Delsarte–Yudin and Cohn–Woo three-point bounds for 37 particles on the sphere S⁶ with the Riesz repulsion 1/r^(3/2)

N = 37 classical particles lie on the unit sphere in ℝ⁷, and r is the chord between two. The energy E sums 1/r^(3/2) over all 666 pairs, and E₀ is its minimum.

Bounds are rounded outwards (lower ones down, upper ones up). The percentages that pairs and triples leave or close come from the printed bounds.

With t = x·y = 1 − r²/2, a pair has f(t) = 1/(2 − 2t)^(3/4). The zonal polynomials of S⁶ are P₁ = t, P₂ = (7t² − 1)/6, P₃ = (3t³ − t)/2, P₄ = (33t⁴ − 18t² + 1)/16, P₅ = (143t⁵ − 110t³ + 15t)/48, … By the addition theorem, each structure factor S_k = 1 + (2/37) Σ_pairs P_k(t) is a sum of squares. For h = Σ c_k P_k,
E = 684.5 c₀ − 18.5 h(1) + Σ_pairs (f − h) + 18.5 Σ_(k≥1) c_k S_k,
so E₀ ≥ 684.5 c₀ − 18.5 h(1) if h ≤ f and c₁, c₂, … ≥ 0.

Where should h touch f? The uniform moments are ⟨t^j⟩ = 0, 1/7, 0, 1/21, 0, … If S₁ to S_m vanished, a particle's 36 partners would have Σ t^j = 37⟨t^j⟩ − 1 = −1, 30/7, −1, 16/21, −1, … up to j = m. Rule m, the Gauss or Radau quadrature for these sums, puts w partners at each root t of a polynomial. As f's derivatives are nonnegative, its Hermite interpolant there is an h ≤ f. Each has c_k ≥ 0, and proves E₀ ≥ 18.5 Σ w f. The last column is the rule's own 1 + Σ w P_(m+1)(t), which no real configuration can make negative. All entries are calculated from the unrounded t and w.
m | polynomial | t (w) | f(t) | lower bound | S_(m+1)
1 | 36t + 1 | −1/36 (36) | 0.5825 | 387.9 | −5.0
2 | (t + 1)(245t − 23) | −1 (4), 0.094 (32) | 0.3536, 0.6402 | 405.1 | −4.5
3 | 203t² + 42t − 23 | −0.456 (14.13), 0.249 (21.87) | 0.4487, 0.7368 | 415.394 | −0.14
4 | (t + 1)(207t² + 38t − 23) | −1 (0.14), −0.438 (14.4), 0.254 (21.45) | 0.3536, 0.4529, 0.7407 | 415.583 | 1.9
At m = 5, 6t³ + 63t² + 12t − 7 has a root outside (−1, 1). Rule 4 has S₆ = 2.0, S₇ = 0.092, S₈ = 0.75, S₉ = 1.2, S₁₀ = 1.2, and nothing negative up to k = 18, so by duality those degrees add nothing.

For an explicit h of degree 4, round the nodes to −1, −0.45, −0.45, 0.25, 0.25 (doubled where h is tangent). Calculated unrounded and shown to 6 decimals, f's divided differences are
order 0: 0.353553, 0.449989, 0.449989, 0.737788, 0.737788
order 1: 0.175337, 0.232753, 0.411142, 0.737788
order 2: 0.104393, 0.254842, 0.466637
order 3: 0.120359, 0.302565
order 4: 0.145765
h = 0.353553 + 0.175337(t + 1) + 0.104393(t + 1)(t + 0.45) + 0.120359(t + 1)(t + 0.45)² + 0.145765(t + 1)(t + 0.45)²(t − 0.25)
= 0.59286 + 0.448743t + 0.424542t² + 0.360871t³ + 0.145765t⁴
= 0.66045 + 0.569033 P₁ + 0.432043 P₂ + 0.24058 P₃ + 0.070674 P₄.
Here f − h = (t + 1)(t + 0.45)²(t − 0.25)² f⁽⁵⁾(ξ)/120 ≥ 0, h(1) = 1.97278 and E₀ ≥ 415.58.

Could real particles follow rule 4? Call its shells A, B, C. The polynomials ℓ_a = Σ ℓ_ak P_k that are 1 on shell a and 0 on the others are 0.045 + 0.2603 P₁ + 1.2153 P₂, 0.2856 − 1.9182 P₁ − 2.2038 P₂, 0.6694 + 1.6579 P₁ + 0.9885 P₂. Sums of their products would be uniform averages, so a pair in shell c, at t, would carry 37 Σ ℓ_ak ℓ_bk P_k(t)/n_k − ℓ_a(1)δ_bc − ℓ_b(1)δ_ac triangles with the other sides a and b, where n_k = 1, 7, 27 counts harmonics. The table uses the unrounded t and ℓ, and takes each triangle on one of its sides.
ab on c | Gram determinant | count
AA on A | −4 | −1.3
AB on A | −2.066 | 3.281
AC on A | −0.557 | −2.836
BB on A | −0.766 | −9.774
BC on A | −0.034 | 20.898
CC on A | −0.258 | 3.388
BB on B | 0.258 | 2.56
BC on B | 0.65 | 10.944
CC on B | 0.623 | 10.297
CC on C | 0.839 | 13.513
The count is negative for AA on A, AC on A and BB on A. The count is positive, although a negative determinant forbids the triangle, for AB on A, BC on A and CC on A.

For three distinct particles x, y, z let u = x·y, v = x·z, p = y·z − uv and q = (1 − u²)(1 − v²). The zonal polynomials of the azimuths about x become Q₀ = 1, Q₁ = p, Q₂ = (6p² − q)/5, Q₃ = (8p³ − 3pq)/5, Q₄ = (80p⁴ − 48p²q + 3q²)/35, Q₅ = (24p⁵ − 20p³q + 3pq²)/7, … Averaged over triples, M_k[i, j] = 35⟨u^i v^j Q_k⟩ + ⟨u^(i+j) (1 − u²)^k⟩ is positive semidefinite, by the same addition theorem, and the Gram determinant requires q ≥ p². A semidefinite program adds this up to total degree D, and interval arithmetic verifies its bound.
D | moments | nearest shells t (w) with w > 0.06, uncertified | lower bound | seconds
8 | 40 | −0.8 (0.4), −0.43 (14.2), 0.25 (21.4) | 415.629 | 0.6
10 | 66 | −0.75 (0.6), −0.43 (13.5), −0.13 (0.8), 0.26 (21.1) | 415.663 | 1.5
12 | 101 | −0.79 (0.1), −0.51 (7.3), −0.35 (7.2), 0.09 (1.4), 0.26 (19.9) | 415.689 | 2.1
14 | 146 | −0.55 (4.1), −0.41 (8.7), −0.25 (2), 0.22 (9.1), 0.28 (12.1) | 415.697 | 16
16 | 203 | …, −0.43 (7.1), −0.3 (3.4), 0.2 (4.9), 0.27 (15.8), 0.35 (0.5) | 415.699 | 21

The best of 1000 numerical descents has, numerically, 6 kinds of site (12 + 8 + 6 + 6 + 4 + 1), with t from −0.608 to 0.417. Its verified energy gives 415.699 ≤ E₀ ≤ 416.178. Random positions average 454.60, so the correlation energy (the amount that the upper bound saves) is 38.42. Pairs alone leave 1.5% of the correlation energy. Triples close 7.7% of that at D = 8, 13.4% at D = 10, 17.8% at D = 12, 19.2% at D = 14 and 19.5% at D = 16, leaving 1.2%.

At D = 10 the gain over pairs (uncertified) falls to 83% without M₀, 18% without M₁, 40% without M₂ and 33% without M₃. It stays above 95% without any one of q ≥ p², M₄ and M₅. At D = 16, S₁ to S₆ are 0, 0.00011, 0, 0.0082, 2.0, 1.7 in the relaxed optimum (where 0 means under 10⁻⁴) and 1.0×10⁻⁶, 0.0027, 0.033, 0.068, 2.0, 1.6 in the trial. On the trial, the certificate's slack comes from M₃ (42%), penalized triangles (19%), M₂ (14%), M₀ (10%), M₁ (10%) and smaller terms (5%). No pair's slack can exceed the gap, so interval bounds on it show that a ground state has every r ≥ 0.37.